Lowest energy at 3 flux quanta per cell in a square lattice with plane group p4mm

A spinless charge in the infinite plane has H = (−i∇ − A)² + V, with

V = −0.1 C₁ − 0.05 C₂ + 0.1 C₃
C₁ = cos x + cos y
C₂ = cos 2x + cos 2y
C₃ = cos 2x cos 2y

Lengths are in units of a/2π and energies of (2πħ/a)²/2m, for a square of side a. Reciprocal vectors G = (h, j) have integer entries, and |G|² = h² + j². The field B = curl A is uniform, and B times the cell's area is 2π × 3. Bound the bottom E₀ of the spectrum.

Bounds are rounded outwards (lower ones down, upper ones up) unless marked ≈, and the factors exp(−X/2) and √(1 − exp(−X)) below are rounded up. Percentages come from the printed numbers.

The cell's area is 4π², so B ≈ 0.47746483, and without V the Landau levels are (2n + 1)B. Term by term V ≥ −(0.1×2 + 0.05×2 + 0.1×1) = −0.4, and subdividing the cell proves V ≥ v = −0.226. Hence E₀ ≥ B + v ≥ 0.2514. By the diamagnetic inequality, E₀ is also at least its value with no field, which plane waves put above −0.0113. To mix the two, let K = (−i∇ − A)² ≥ B and write H = 0.9K + (0.1K + V). The bracket is at least the bottom of −0.1∇² + V, which plane waves put above −0.0950. So E₀ ≥ 0.9B − 0.0950 ≥ 0.3347, better than either.

Let P project on the lowest Landau level. It turns a wave exp(iG·r) into exp(−X/2) times a unitary, with X = |G|²/2B. These are the waves of V and V²:

wave | G² | sum of coefficients' sizes ≤ | X | exp(−X/2) ≤
C₁ | 1 | 2 | 1.047 | 0.593
C₂ | 4 | 2 | 4.19 | 0.124
C₃ | 8 | 1 | 8.38 | 0.016
C₄ = cos x cos y | 2 | 1 | 2.094 | 0.351
C₆ = cos 3x + cos 3y | 9 | 2 | 9.425 | 0.009
C₇ = cos 3x cos 2y + cos 2x cos 3y | 13 | 2 | 13.6 | 0.002
C₈ = cos 4x + cos 4y | 16 | 2 | 16.8 | 0.001
C₉ = cos 4x cos 2y + cos 2x cos 4y | 20 | 2 | 20.9 | 0.001
C₁₀ = cos 4x cos 4y | 32 | 1 | 33.5 | 0.001

So ‖PVP‖ ≤ 0.2×0.593 + 0.1×0.124 + 0.1×0.016 = 0.1326. Each wave leaks out of the level with amplitude √(1 − exp(−X)), so the squared coupling to higher levels is at most (0.2×0.806 + 0.1×0.993 + 0.1×1)² ≤ 0.1300. It's also at most ‖PV²P‖, and
V² = 0.015 + 0.005 C₁ + 0.005 C₃ + 0.02 C₄ + 0.005 C₆ − 0.01 C₇ + 0.00375 C₈ − 0.005 C₉ + 0.0025 C₁₀
makes that at most 0.015 + 0.01×0.593 + 0.005×0.016 + 0.02×0.351 + 0.01×0.009 + 0.02×0.002 + 0.0075×0.001 + 0.01×0.001 + 0.0025×0.001 ≤ 0.0282. The two blocks of H are at least B − 0.1326 ≥ 0.34486 and 3B + v ≥ 1.20639. The 2×2 matrix with that diagonal and squared coupling 0.0282 gives E₀ ≥ 0.3132, which is no improvement. From above, the level's Gaussian state damps each wave by exp(−X). Centred at (0, 0)π, where C₁ ≈ 2.00, C₂ ≈ 2.00 and C₃ ≈ 1.00, it gives E₀ ≤ 0.4058.

The unitaries for (1, 0) and (0, 1) commute up to exp(±2πi × 1/3), so they reduce to 3×3 clock and shift matrices, times phases exp(iθ₁) and exp(iθ₂). Now let P keep N levels. At each θ, Ritz's method gives an upper bound. Any E < (2N + 1)B + v is a lower one if no eigenvalue falls below it on subtracting [PV²P − (PVP)²]/[(2N + 1)B + v − E] (Schur). The best state's energy is stationary in θ, so a grid of half-spacing δ misses it by at most ½Σ|V(G)|(|h| + |j|)²δ² ≈ 1.10δ², an allowance that the lower bounds include.

N | (2N + 1)B + v | E₀ ≥ | E₀ ≤ | width/(B − E₀) | allowance for θ | time
1 | 1.21 | 0.3726 | 0.3879 | 16% | 0.00041 | 0.2 s
2 | 2.16 | 0.3801 | 0.3867 | 6.9% | 4.6×10⁻⁵ | 0.4 s
4 | 4.07 | 0.3819 | 0.3832 | 1.4% | 5.1×10⁻⁶ | 0.5 s
8 | 7.89 | 0.38229 | 0.38262 | 0.35% | 5.1×10⁻⁶ | 0.7 s
20 | 19.35 | 0.3823492 | 0.3823545 | 0.0056% | 5.1×10⁻⁶ | 2.3 s

So 0.3823492 ≤ E₀ ≤ 0.3823545, and the lattice lowers the energy by between 0.0951103 and 0.0951157. The lowest level's upper bound alone finds 94% of the proved 0.0951103. At other fields:

flux quanta | B | E₀ | B − E₀
0 | 0 | [−0.0113, −0.0112] | [0.0112, 0.0113]
2 | 0.31831 | [0.2430, 0.2432] | [0.0751, 0.0754]
3 | 0.47746483 | [0.3823492, 0.3823545] | [0.0951103, 0.0951157]
6 | 0.95493 | [0.8168, 0.8170] | [0.1379, 0.1382]